Rydberg blockade on an 18-site patch of the Lieb lattice, at detuning Δ = 4

18 atoms sit on a square grid of spacing 1 (dots are empty):
  .  .  .  1  .
  .  2  .  3  .
  4  5  6  7  8
  .  9  . 10  .
 11 12 13 14 15
  . 16  . 17  .
  .  .  . 18  .
A radius of 1.6 blockades 34 pairs. No such pair may be doubly excited. In units of half the Rabi frequency, H = −Σ σˣᵢ − Δk on the allowed configurations, where k counts excited atoms and Δ = 4. Bound the lowest energy E₀.

Bounds, including those on Hψ/ψ, ⟨k⟩ and the cliques' levels, are rounded outwards (lower ones down, upper ones up). Widths come from the printed bounds.

Keeping the blockade only inside the cliques {1,3}, {2,4,5}, {6}, {7,8,10}, {9,11}, {12,13,16}, {14,15,17}, {18} enlarges the space, which can only lower the energy. Each clique is then a superatom whose drive grows as √size, with lowest level −(4 + √(16 + 4×3))/2 > −4.646, −(4 + √(16 + 4×2))/2 > −4.45 and −(4 + √(16 + 4×1))/2 > −4.237, so E₀ ≥ −4×4.646 − 2×4.45 − 2×4.237 = −35.958.

Off-diagonal elements are ≤ 0, so E₀ ≥ min Hψ/ψ for any ψ > 0 (Barta). The N(k) configurations with k excitations leave at most F(k) atoms free to be excited. Take ψ = 1.9ᵏ. Then Hψ/ψ (last column) is lowest for an excited set that leaves the most free:
k | N | such a set | its free atoms | F | −k/1.9 − 4k − 1.9F ≥
0 | 1 | {} | {1…18} | 18 | −34.2
1 | 18 | {1} | {2,4…18} | 16 | −34.93
2 | 119 | {1,18} | {2,4…16} | 14 | −35.66
3 | 370 | {1,8,18} | {2,4,5,6,9,11…16} | 11 | −34.48
4 | 572 | {1,8,15,18} | {2,4,5,6,9,11,12,13,16} | 9 | −35.21
5 | 426 | {1,4,6,8,18} | {11…16} | 6 | −34.04
6 | 143 | {1,4,6,8,15,18} | {11,12,13,16} | 4 | −34.76
7 | 22 | {1,4,6,8,11,13,15} | {18} | 1 | −33.59
8 | 1 | {1,4,6,8,11,13,15,18} | {} | 0 | −36.22
So this ψ gives E₀ ≥ −36.22. From above, ψ = 10.1ᵏ weights the rows by N×102.01ᵏ, mostly k = 6 (1.1%), k = 7 (17.5%) and k = 8 (81.3%). The unrounded weights give ⟨k⟩ ≥ 7.801, so E₀ ≤ −(4 + 2/10.1)⟨k⟩ ≤ −32.74.

Now let ψ be any function of k. Barta gives E₀ ≥ −34.67 if every ratio r(k) = ψ(k+1)/ψ(k) has F(k)r(k) ≤ 34.67 − 4k − k/r(k−1). Rounding each down:
  r(0) = 34.67/18 → 1.926
  r(1) = (34.67 − 4 − 1/1.926)/16 → 1.884
  r(2) = (34.67 − 8 − 2/1.884)/14 → 1.829
  r(3) = (34.67 − 12 − 3/1.829)/11 → 1.911
  r(4) = (34.67 − 16 − 4/1.911)/9 → 1.841
  r(5) = (34.67 − 20 − 5/1.841)/6 → 1.992
  r(6) = (34.67 − 24 − 6/1.992)/4 → 1.914
  r(7) = (34.67 − 28 − 7/1.914)/1 → 3.012
and finally 34.67 − 32 − 8/3.012 ≈ 0.014 ≥ 0. This is a tridiagonal eigenproblem with squared off-diagonals (k+1)F(k) = 18, 32, 42, 44, 45, 36, 28, 8. Rayleigh's upper bound replaces F(k) by its mean (k+1)N(k+1)/N(k), giving 18, 2²×119/18 ≈ 26.4, 3²×370/119 ≈ 28.0, 4²×572/370 ≈ 24.7, 5²×426/572 ≈ 18.6, 6²×143/426 ≈ 12.1, 7²×22/143 ≈ 7.54, 8²×1/22 ≈ 2.91.

Or each excited atom brings its own factor:
atoms | neighbours | factor | true occupation ≈
1, 18 | 1: {3} | 3.82 | 0.95
2, 16 | 2: {4,5,6} | 0.89 | 0.0002
4, 11 | 4: {2,5,9} | 3.41 | 0.95
8, 15 | 8: {3,7,10} | 3.41 | 0.95
3, 17 | 3: {1,6,7,8} | 0.45 | <0.0001
5, 12 | 5: {2,4,6,9} | 0.27 | 0.0002
7, 14 | 7: {3,6,8,10} | 0.84 | 0.0002
6, 13 | 6: {2,3,5,7,9,10} | 3.41 | 0.95
9 | 9: {4,5,6,11,12,13} | 0.89 | <0.0001
10 | 10: {6,7,8,13,14,15} | 0.41 | <0.0001
Of the 1672 configurations, none is worse than the first of these three:
  {1,5,7,12,14,18} excited, none free: −24 − 2/3.82 − 2/0.27 − 2/0.84 ≥ −34.312
  none excited, all free: −2×3.82 − 3×0.89 − 2×0.45 − 6×3.41 − 2×0.27 − 2×0.84 − 0.41 ≥ −34.300
  {1,4,6,8,12,14,18} excited, none free: −28 − 2/3.82 − 3/3.41 − 1/0.27 − 1/0.84 ≥ −34.298
So E₀ ≥ −34.312, against −36.22 with one factor.

Barta's and Rayleigh's bounds, each optimized separately, with parameters counted after symmetry and widths relative to the 1.89254 that driving provably gains below −32:
  ψ(k), from the two tridiagonal eigenvalues (8 parameters): [−34.6636, −32.7673], 100%
  a factor per excited atom (10 parameters, 0.1 s): [−34.2836, −33.8923], 21%
  × a function of k (17 parameters, 0.1 s): [−33.9732, −33.8924], 4.3%
  × a factor per free atom (25 parameters, 0.5 s): [−33.8941, −33.8925], 0.085%
  × pair factors at distance 2 in the blockade graph (48 parameters, 2 s): [−33.89323, −33.89254], 0.036%
  eigenvector (all 1672 configurations): [−33.89255, −33.89254]

Eigenvectors also give E₀ ≥ −32.0053 at Δ = 3.75 and −35.7914 at 4.25. By concavity in Δ, the ground state's ⟨k⟩ lies between 4(33.89254 − 32.0053) = 7.54896 and 4(35.7914 − 33.89254) = 7.59544. So a measurement finds the one maximum independent set with probability ≥ ⟨k⟩ − 7 ≥ 0.54896 (numerically 0.65).